Raising a 2-RDM bound without knowing the answer: 7 electrons in 8 orbitals of the radical C=B[SiH2]

The radical CH₄BSi (SMILES C=B[SiH2]). Its heavy atoms lie along z. Bond lengths in Å: C–B 1.40; B–Si 1.85; Si–H6 1.47. We keep 7 electrons in 8 localized ROHF/cc-pVDZ orbitals of the doublet, and freeze the other 22. Filled in the mean field: 1 = σ(B–Si), 2 = σ(Si–H6), 3 = πy(C–B). Half filled: 4 = πx(B–Si). Empty: 5 = πx*(B–Si), 6 = πy*(C–B), 7 = σ*(Si–H6), 8 = σ*(B–Si).

H = Σ h_pq E_pq + ½ Σ (pq|rs)(E_pq E_rs − δ_qr E_ps), where E_pq = a_p†a_q + b_p†b_q, and a and b annihilate up and down electrons. Our bounds are for this finite model, defined by these rounded integrals, with h_pq = h_qp, (pq|rs) = (qp|rs) = (rs|pq) and all others zero. Repulsion integrals under 12 were replaced by their mean field. All energies are in millihartree.
h11 = −2635, h22 = −2281, h33 = −1839, h44 = −1976, h55 = −1891, h66 = −1658, h77 = −1675, h88 = −1820, h12 = −72, h17 = −54, h18 = −73, h23 = −16, h26 = −18, h27 = −80, h28 = 104, h36 = 232, h37 = −18, h45 = −71, h67 = 91, h78 = 137
(11|11) = 557, (11|22) = 266, (11|33) = 296, (11|44) = 361, (11|55) = 392, (11|66) = 340, (11|77) = 295, (11|88) = 479, (22|22) = 584, (22|33) = 157, (22|44) = 285, (22|55) = 223, (22|66) = 167, (22|77) = 500, (22|88) = 288, (33|33) = 406, (33|44) = 218, (33|55) = 327, (33|66) = 420, (33|77) = 174, (33|88) = 283, (44|44) = 335, (44|55) = 299, (44|66) = 236, (44|77) = 295, (44|88) = 340, (55|55) = 420, (55|66) = 360, (55|77) = 239, (55|88) = 381, (66|66) = 462, (66|77) = 185, (66|88) = 325, (77|77) = 473, (77|88) = 305, (88|88) = 457
(13|13) = 17, (14|14) = 50, (15|15) = 26, (16|16) = 27, (17|17) = 17, (18|18) = 94, (24|24) = 15, (27|27) = 115, (28|28) = 16, (36|36) = 118, (45|45) = 60, (47|47) = 16, (48|48) = 22, (56|56) = 13, (58|58) = 30, (68|68) = 19, (78|78) = 20
(11|17) = −18, (11|18) = 49, (11|27) = 47, (11|28) = −34, (11|36) = −90, (11|45) = 37, (11|78) = −16, (22|17) = 36, (22|18) = −42, (22|26) = 18, (22|27) = −80, (22|36) = −29, (22|37) = 22, (22|45) = −56, (22|78) = −16, (33|18) = 58, (33|27) = 17, (33|28) = −17, (33|36) = 32, (33|37) = −25, (33|45) = 63, (44|18) = −16, (44|27) = 39, (44|28) = −14, (44|36) = −45, (44|45) = −20, (55|18) = 72, (55|27) = 29, (55|28) = −21, (55|36) = −60, (55|37) = −12, (55|45) = 66, (55|67) = 12, (66|17) = −13, (66|18) = 78, (66|27) = 20, (66|28) = −21, (66|36) = 22, (66|37) = −26, (66|45) = 72, (77|17) = 24, (77|18) = −41, (77|26) = 13, (77|27) = −68, (77|36) = −34, (77|37) = 21, (77|45) = −48, (88|18) = 49, (88|27) = 42, (88|28) = −23, (88|36) = −82, (88|45) = 25, (88|67) = 12
(12|18) = −12, (13|16) = −20, (13|68) = −15, (14|15) = 17, (14|48) = −16, (14|58) = 30, (15|48) = 13, (15|58) = 22, (16|38) = −12, (16|68) = 21, (17|78) = −13, (18|36) = −28, (18|37) = −12, (18|45) = 55, (24|47) = 13, (28|78) = 12, (36|45) = −12, (36|67) = −12

We want a good lower bound on the energy E of the lowest doublet, and will compare with a trial state only at the end. The variational 2-RDM (two-electron reduced density matrix) lower bound, or bootstrap, is a semidefinite program. Its unknowns are the one- and two-body moments (expectation values), and it minimizes ⟨H⟩ under conditions that the true state meets. The moments that it finds, the minimizer, need not be those of any state. They can be taken real, and averaged over spin rotations and the changes of orbitals' signs that leave H unchanged. For an open shell, averaging over rotations makes the program smaller but the bound weaker. We start with the sum rules ⟨N⟩ = 7, ⟨E_pq N⟩ = 7⟨E_pq⟩ and ⟨S²⟩ = ¾, and with ⟨O†O⟩ ≥ 0 for every O that removes two electrons (the P condition), adds two (Q) or moves one (G). At each step we try further conditions, going on to larger ones, up to a limit, if none gains much. We shortlist them by their results, and from that list keep the cheapest that gains at least two thirds as much as the best.

For orbital 1, say, α1 = a1†a1, β1 = b1†b1, α1′ = 1 − α1, n1 = E11, m1 = 2 − n1, q1 = n1 − 1, S1 is its spin, and z1, s1 and d1 project on zero, single and double occupation. Numbers are computed in floating point unless they are called proved. Proved bounds are rounded outwards. Unproved energies and gains can be off by 1 in their last digit, as we round them so that they add up. Working uses the printed numbers, an expectation value given without working uses the unrounded moments, and a 0 may be a small number rounded.

Step 1. P, Q and G give −9490.394. We show a few of the moments, rounded, in units of 10⁻⁴.
moment | meaning | minimizer
m3 | holes in πy(C–B) | 952
n6 | electrons in πy*(C–B) | 728
m1 | holes in σ(B–Si) | 252
m3n6 | holes in πy(C–B) times electrons in πy*(C–B) | 1449
m2n7 | holes in σ(Si–H6) times electrons in σ*(Si–H6) | 438
m1n8 | holes in σ(B–Si) times electrons in σ*(B–Si) | 374
S4·S5 | spin correlation of πx(B–Si) and πx*(B–Si) | −72
S3·S4 | spin correlation of πy(C–B) and πx(B–Si) | 54
S1·S3 | spin correlation of σ(B–Si) and πy(C–B) | −43
E63² | a pair from πy(C–B) to πy*(C–B) | −3555
E72² | a pair from σ(Si–H6) to σ*(Si–H6) | −1968
E81² | a pair from σ(B–Si) to σ*(B–Si) | −1304

Erdahl's T1 condition is ⟨O†O + OO†⟩ ≥ 0 for any sum O of products of three annihilators. The three-body terms cancel. T2 is like T1, but for products of a creator followed by two annihilators. The negative eigenvalues of the whole T1 matrix, over spin orbitals, add up to −2484 in those units, with most weight on products of the orbitals 267 (8%), 148 (5%), 247 (5%) and 257 (4%). Those of T2 add up to −14491, led by 1†18 (2%), 3†27 (2%), 6†36 (2%) and 7†25 (2%).

To find the numbered tests, we scan thousands of simple inequalities at the minimizer, and pick a few that it breaks, favouring short ones with a large estimated gain.

(1) This tests the amplitude for moving two electrons from σ(B–Si) and πy*(C–B) to πy(C–B) and σ*(B–Si) with the T2 operators u = b1†a1a8, v = b3†a1a6 and w = b4†a1a4, writing (u,v) for ⟨u†v + vu†⟩.
(u,u) = ⟨α1β1′α8 + α1′β1α8′⟩ = ⟨½ m1 − z1 + ⅔ S1·S8⟩ = ½(252) − 107 + ⅔(−34) ≈ −3.7, which is already impossible
(v,v) = ⟨α1β3′α6 + α1′β3α6′⟩ = ⟨½ m1 − ¼ m1m3 − ¼ m1n6 + ¼ m3n6 + ⅓ S1·S3 + ⅓ S1·S6 + ⅓ S3·S6⟩ = ½(252) − ¼(320) − ¼(222) + ¼(1449) + ⅓(−43) + ⅓(8) + ⅓(−3) ≈ 340
(w,w) = ⟨α1α4β4′ + α1′α4′β4⟩ = ⟨½ s4 + ⅔ S1·S4⟩ = ½(9845) + ⅔(−14) ≈ 4913
(u,v) = ⟨−a8†b3†b1a6⟩ = ⟨−⅓ E31E86 − ⅙ E81E36⟩ = −⅓(332) − ⅙(−181) = −80.5
(u,w) = ⟨−a8†b4†b1a4⟩ = ⟨−⅙ E81 − ⅙ E81q4 − ⅓ E41E84⟩ = −⅙(−3) − ⅙(17) − ⅓(861) ≈ −289
(v,w) = ⟨−a6†b4†b3a4⟩ = ⟨−⅙ E63 − ⅙ E63q4 − ⅓ E43E64⟩ = −⅙(−34) − ⅙(23) − ⅓(316) = −103.5
For O = 20u + 5v + w, (O,O) = 400(−3.7) + 25(340) + 4913 + 200(−80.5) + 40(−289) + 10(−103.5) = −16762, which is impossible.

(2) The spin of σ(B–Si) can't pair fully with πy(C–B) and σ*(B–Si) at once. They have spin j ≤ 1, and its product with a spin ½ is at least −(j + 1)/2. So S1·(S3 + S8) ≥ −s1.
⟨s1 + S1·S3 + S1·S8⟩ = 37 + (−43) + (−34) = −40, which is impossible.

(3) W = 2 S1·S8 + S1·S3 vanishes unless σ(B–Si) has an unpaired electron. If only orbital 8 has one too, W ≥ −3/2, and if only 3 has, W ≥ −¾. If both have, W is ¾ in the quartet and −¾ ± ½√3 in the doublets. So, rounding down, W ≥ −(13/8) s1.
⟨(13/8) s1 + 2 S1·S8 + S1·S3⟩ = (13/8)(37) + 2(−34) + (−43) ≈ −51, which is impossible.

Braces limit O to some orbitals. Three sets in braces give the orbitals for each of O's three factors. Doublet or quartet limits O to that spin. We can ask that a few orbitals have a positive reduced density matrix, with only the electron numbers and spins that the other orbitals can complete. Its higher moments are new unknowns, shared with any other condition on those orbitals.
A condition's cost is its number of Lagrange multipliers: one for an equation or inequality, and r(r + 1)/2 for each spin block with r rows, which makes 6304 for P, Q and G. Its least eigenvalue is that of its matrix at the current minimizer, in the moments' units, with a row for each distinct product of operators. Its gain is the rise in the bound when we add it and solve again. A density matrix has a row for each allowed state. Higher moments are chosen to make the least eigenvalue as large as possible, even where kept conditions share them.
To search for good orbitals for a type of condition, we estimate the gains of many choices, solve with up to three of the most promising, and list the best. Other candidates may just take the orbitals of a numbered test. In all we solve with 12 conditions, and list 8.
condition | cost | least eigenvalue | gain
(1) alone | 1 | – | 0.840
(2) alone | 1 | – | 0.258
density matrix of {1,4,8} | 105 | −2.9 | 0.794
T1 on {1,8}{1,4,8}{4,5,8} | 146 | −43 | 0.959
(2) for every choice of orbitals | 168 | – | 0.304
quartet T2 on {1,3,6,8} | 300 | −35 | 0.988
(3) for every choice of orbitals | 336 | – | 0.305
T2 on {1,3,6}†{1,8}{1,3,8} | 345 | −30 | 0.552
We keep (1) alone, and the bound rises to −9489.554.

Step 2. From here on we mostly pick moments that have changed a lot, or that a test below depends on.
moment | meaning | last minimizer | minimizer
q4 | excess electrons in πx(B–Si) | 107 | 126
z1 | σ(B–Si) empty | 107 | 89
S1·S4 | spin correlation of σ(B–Si) and πx(B–Si) | −14 | 6
S4·S6 | spin correlation of πx(B–Si) and πy*(C–B) | −17 | −79
E63² | a pair from πy(C–B) to πy*(C–B) | −3555 | −3581

The negative eigenvalues of T1 add up to −2339, led by 267 (9%), 247 (5%), 346 (5%) and 148 (4%). Those of T2 add up to −12890, led by 3†27 (2%), 6†36 (2%), 7†25 (2%) and 5†18 (2%).

(4) An odd number of electrons in σ(B–Si), πx*(B–Si) and σ*(B–Si) leaves a net spin. With Y = m1 − 2 q4 − n5 − n8 + 1 and T = S1 + S5 + S8, Y + 2Tz is odd, so its square is at least 1, and averaging over rotations gives 3Y² + 4T² ≥ 3.
⟨Y²⟩ = ⟨5 + 3 m1 − 4 q4 − n5 − n8 + 2 z1 − 4 s4 + 2 d5 + 2 d8 − 4 m1q4 − 2 m1n5 − 2 m1n8 + 4 q4n5 + 4 q4n8 + 2 n5n8⟩ = 50000 + 3(266) − 4(126) − 152 − 197 + 2(89) − 4(9860) + 2(38) + 2(60) − 4(−6) − 2(206) − 2(345) + 4(−57) + 4(−51) + 2(177) = 9723
⟨T²⟩ = ⟨¾ s1 + ¾ s5 + ¾ s8 + 2 S1·S5 + 2 S1·S8 + 2 S5·S8⟩ = ¾(89) + ¾(76) + ¾(78) + 2(19) + 2(−36) + 2(−33) ≈ 82
⟨3Y² + 4T² − 3⟩ = 3(9723) + 4(82) − 30000 = −503, which is impossible.

(5) X = q4 + n5 + n8 − m1, the electrons in σ(B–Si), πx(B–Si), πx*(B–Si) and σ*(B–Si) less 3, takes integer values, so X² ≥ X.
⟨X⟩ = ⟨q4 + n5 + n8 − m1⟩ = 126 + 152 + 197 − 266 = 209
⟨X²⟩ = ⟨1 + m1 + n5 + n8 + 2 z1 − s4 + 2 d5 + 2 d8 − 2 m1q4 − 2 m1n5 − 2 m1n8 + 2 q4n5 + 2 q4n8 + 2 n5n8⟩ = 10000 + 266 + 152 + 197 + 2(89) − 9860 + 2(38) + 2(60) − 2(−6) − 2(206) − 2(345) + 2(−57) + 2(−51) + 2(177) = 177
⟨½X(X − 1)⟩ = ½(177) − ½(209) = −16, which is impossible.

T2′ extends T2 by letting each of its two squares add its own single annihilators, on any of the same orbitals, to O.
We solve with 13 conditions, and list 8.
condition | cost | least eigenvalue | gain
(4) alone | 1 | – | 0.040
(5) alone | 1 | – | 0.020
density matrix of {1,6,7} | 105 | −3.7 | 0.350
T1 on {1,8}{1,4,5}{4,5,8} | 181 | −48 | 1.052
quartet T2 on {1,3,6,8} | 300 | −26 | 0.360
quartet T2 on {1,4,5,8} | 300 | −35 | 0.875
T2 on {2,3,6,7}†{2,7}{4,5} | 664 | −60 | 0.461
T2′ on {6,7}†{3,6}{1,7,8} | 673 | −31 | 0.359
We keep T1 on {1,8}{1,4,5}{4,5,8}, and the bound rises to −9488.502.

Step 3.
moment | meaning | last minimizer | minimizer
m3 | holes in πy(C–B) | 942 | 897
S1·S4 | spin correlation of σ(B–Si) and πx(B–Si) | 6 | −24
S3·S4 | spin correlation of πy(C–B) and πx(B–Si) | 67 | 124
E72 | an electron from σ(Si–H6) to σ*(Si–H6) | 26 | 20
E61² | a pair from σ(B–Si) to πy*(C–B) | −681 | −794

The negative eigenvalues of T1 add up to −2272, led by 346 (12%), 267 (8%), 247 (6%) and 245 (3%). Those of T2 add up to −12009, led by 3†34 (2%), 6†36 (2%), 3†27 (2%) and 7†25 (2%).

(6) The spin of πx(B–Si) can couple to πy(C–B) only while that holds one electron, and S3·S4 is −¾ in a singlet and ¼ in a triplet. So S3·S4 ≤ ¼ s3.
⟨¼ s3 − S3·S4⟩ = ¼(126) − 124 = −92.5, which is impossible.

We solve with 11 conditions, and list 8.
condition | cost | least eigenvalue | gain
(6) alone | 1 | – | 0.017
density matrix of {3,4} | 15 | −46 | 0.017
T1 on {4}{2,6,7}{1,2,3,6,7} | 276 | −130 | 0.295
quartet T2 on {1,3,6,8} | 300 | −29 | 0.492
quartet T2 on {1,4,5,8} | 300 | −19 | 0.485
density matrices of {1,2,7}, {1,2,8}, {1,6,7} and {2,4,7} | 420 | −4.6 | 1.106
T2′ on {2,3,6,7}†{4}{2,3,7} | 673 | −122 | 0.388
density matrix of {1,3,6,8} | 944 | −1.0 | 1.309
The last addition has raised the gain of quartet T2 on {1,3,6,8} from 0.360 to 0.492. We keep the density matrices of {1,2,7}, {1,2,8}, {1,6,7} and {2,4,7}, and the bound rises to −9487.396.

Step 4.
moment | meaning | last minimizer | minimizer
m3 | holes in πy(C–B) | 897 | 878
m1m2 | holes in σ(B–Si) times holes in σ(Si–H6) | 194 | 54
S1·S3 | spin correlation of σ(B–Si) and πy(C–B) | −24 | −17
S3·S4 | spin correlation of πy(C–B) and πx(B–Si) | 124 | 173
E87 | an electron from σ*(Si–H6) to σ*(B–Si) | −48 | −64

The negative eigenvalues of T1 add up to −1938, led by 346 (19%), 247 (6%), 267 (5%) and 345 (4%). Those of T2 add up to −9529, led by 3†34 (4%), 4†36 (3%), 6†36 (3%) and 6†46 (2%).

(7) An odd number of electrons in πx(B–Si) leaves a net spin. With Y = q4 and T = 2 S3 − S4, Y + 2Tz is odd, so 3Y² + 4T² ≥ 3.
⟨Y²⟩ = ⟨1 − s4⟩ = 10000 − 9817 = 183
⟨T²⟩ = ⟨3 s3 + ¾ s4 − 4 S3·S4⟩ = 3(112) + ¾(9817) − 4(173) ≈ 7007
⟨3Y² + 4T² − 3⟩ = 3(183) + 4(7007) − 30000 = −1423, which is impossible.

(8) While πy(C–B) holds one electron, the other orbitals have spin 0 or 1, to make ½ in all. Then S3·S = ½(S² + S3² − (S − S3)²) is ¾ or −¼. So S3·S ≤ ¾ s3.
⟨S3·S⟩ = ⟨¾ s3 + S1·S3 + S2·S3 + S3·S4 + S3·S5 + S3·S6 + S3·S7 + S3·S8⟩ = ¾(112) + (−17) + (−10) + 173 + (−4) + (−3) + (−10) + 5 = 218
⟨¾ s3 − S3·S⟩ = ¾(112) − 218 = −134, which is impossible.

A triangle inequality says that the probabilities of an occupation pattern on three spin orbitals and of its opposite have a nonnegative sum.
We solve with 13 conditions, and list 10.
condition | cost | least eigenvalue | gain
(7) alone | 1 | – | 0.018
(8) alone | 1 | – | 0.041
density matrix of {3,4} | 15 | −72 | 0.045
density matrices of {1,3,4}, {2,3,4}, {3,4,6} and {3,4,7} | 420 | −19 | 0.147
T1 on {1,3,6,7,8} | 875 | −44 | 0.563
density matrix of {1,3,6,8} | 944 | −0.86 | 1.444
all triangle inequalities | 1120 | −60 | 0.034
T2 on {1,3,6,8}†{1,8}{1,3,6} | 1200 | −34 | 0.530
quartet T2 on {1,3,6,7,8} | 1275 | −35 | 0.985
T1 on {1,3,6}{1,6,8}{3,4,6,7,8} | 1312 | −169 | 0.670
We keep the density matrix of {1,3,6,8}, and the bound rises to −9485.952.

Step 5.
moment | meaning | last minimizer | minimizer
m1 | holes in σ(B–Si) | 230 | 205
m1m3 | holes in σ(B–Si) times holes in πy(C–B) | 219 | 115
S3·S4 | spin correlation of πy(C–B) and πx(B–Si) | 173 | 84
S4·S6 | spin correlation of πx(B–Si) and πy*(C–B) | −68 | 1
E81 | an electron from σ(B–Si) to σ*(B–Si) | −32 | −25

The negative eigenvalues of T1 add up to −1390, led by 346 (12%), 247 (8%), 135 (7%) and 267 (6%). Those of T2 add up to −6938, led by 3†34 (2%), 2†24 (2%), 4†27 (2%) and 8†35 (2%).

(9) This tests the spins and occupations of σ(B–Si), πy(C–B) and πx*(B–Si) with the T1 operators u = a1a3b5 and v = b1a3a5.
(u,u) = ⟨α1α3β5 + α1′α3′β5′⟩ = ⟨½ n5 + ¼ m1m3 − ¼ m1n5 − ¼ m3n5 + ⅓ S1·S3 − ⅓ S1·S5 − ⅓ S3·S5⟩ = ½(109) + ¼(115) − ¼(140) − ¼(165) + ⅓(−15) − ⅓(16) − ⅓(−3) ≈ −2.3, which is already impossible
(v,v) = ⟨β1α3α5 + β1′α3′α5′⟩ = ⟨½ n5 + ¼ m1m3 − ¼ m1n5 − ¼ m3n5 − ⅓ S1·S3 − ⅓ S1·S5 + ⅓ S3·S5⟩ = ½(109) + ¼(115) − ¼(140) − ¼(165) − ⅓(−15) − ⅓(16) + ⅓(−3) ≈ 5.7
(u,v) = ⟨−a1†b5†b1a5⟩ = ⟨⅔ S1·S5⟩ = ⅔(16) ≈ 10.7
For O = u − v, (O,O) = −2.3 + 5.7 − 2(10.7) = −18, which is impossible.

(10) This tests the amplitude for moving an electron from σ(B–Si) to σ*(B–Si) with the T2 operators u = b1†a1a8, v = b5†a5a8, w = b3†a1a6 and x = b4†a1a4.
(u,u) = ⟨α1β1′α8 + α1′β1α8′⟩ = ⟨½ m1 − z1 + ⅔ S1·S8⟩ = 10
(v,v) = ⟨α5β5′α8 + α5′β5α8′⟩ = ⟨½ n5 − d5 + ⅔ S5·S8⟩ = 9
(w,w) = ⟨α1β3′α6 + α1′β3α6′⟩ = ⟨½ m1 − ¼ m1m3 − ¼ m1n6 + ¼ m3n6 + ⅓ S1·S3 + ⅓ S1·S6 + ⅓ S3·S6⟩ = 390
(x,x) = ⟨α1α4β4′ + α1′α4′β4⟩ = ⟨½ s4 + ⅔ S1·S4⟩ = 4922
(u,v) = ⟨−a1†b5†b1a5⟩ = ⟨⅔ S1·S5⟩ = 11
(u,w) = ⟨−a8†b3†b1a6⟩ = ⟨−⅓ E31E86 − ⅙ E81E36⟩ = −50
(u,x) = ⟨−a8†b4†b1a4⟩ = ⟨−⅙ E81 − ⅙ E81q4 − ⅓ E41E84⟩ = −239
(v,w) = 0
(v,x) = 0
(w,x) = ⟨−a6†b4†b3a4⟩ = ⟨−⅙ E63 − ⅙ E63q4 − ⅓ E43E64⟩ = 67
For O = 19u − 9v + 2w + x, (O,O) = 361(10) + 81(9) + 4(390) + 4922 − 342(11) + 76(−50) + 38(−239) − 36(0) − 18(0) + 4(67) = −5555, which is impossible.

We solve with 13 conditions, and list 9.
condition | cost | least eigenvalue | gain
(9) alone | 1 | – | 0.022
(10) with any coefficients | 10 | −12 | 0.219
T1 on {1,3,5} | 37 | −11 | 0.026
quartet T2 on {1,4,5,8} | 300 | −19 | 0.487
density matrices of {1,4,8}, {1,5,7}, {4,5,8} and {6,7,8} | 420 | −1.0 | 0.494
density matrix of {1,4,5,8} | 944 | −0.63 | 1.279
all triangle inequalities | 1120 | −3.9 | 0.005
T1 on {2,3,6,7}{2,3,6,7}{2,4,5,6} | 1411 | −86 | 0.360
T2 on {1,5,8}†{1,5,8}{4,7,8} | 1626 | −16 | 0.465
We keep the density matrix of {1,4,5,8}, and the bound rises to −9484.673.

We stop here, at our limit of five steps.

How much is still missing? The bound has risen by 5.721, while the sum of T2's negative eigenvalues, in units of 10⁻³, has gone from −1449 to −583. But that sum can't see what T2 itself misses, so a small one doesn't mean a small gap. To know, we need an upper bound.
A configuration lists the number of electrons in each orbital. The upper bound comes from a trial state, here the lowest doublet eigenvector, at −9480.730. Its main configurations, with their weights rounded down, are 22210000 94.7%, 22010200 3.0%, 20210020 0.81%, 12201001 0.36%, 02210002 0.32%, 12110101 0.14%. So the gap was 9.664 and is now 3.943, with 59% of it closed.

These five additions cost 2490. Leaving out each addition in turn would lose 0.000, 0.000, 1.181, 1.372 and 1.279. So T1 on {1,8}{1,4,5}{4,5,8}, for one, could now be dropped. For comparison, P, Q and G would leave 4.074 with all of T1 at a cost of 15792, or 0.220 with all of T2′ at a cost of 164856.

For the member of the multiplet with Sz = S, which S₊ annihilates, instead of the average over rotations, P, Q and G alone would cost 18200 and leave an energy gap of 6.183.

For the conditions that we kept, the Lagrange multipliers write H as a constant plus terms with nonnegative expectation values (a sum-of-squares certificate, too long to print). Rounding them and the trial state, checking in exact arithmetic and rounding the result outwards proves −9484.674 ≤ E ≤ −9480.729.
Evaluating the certificate in the trial state shows where the remaining gap is, rounded so as to add up: 0.372 in P, 0.226 in Q, 1.808 in G, 0.534 in the density matrices of {1,2,7}, {1,2,8}, {1,6,7} and {2,4,7}, 0.465 in the density matrix of {1,3,6,8} and 0.538 in the density matrix of {1,4,5,8}. The other conditions have under 0.001 each.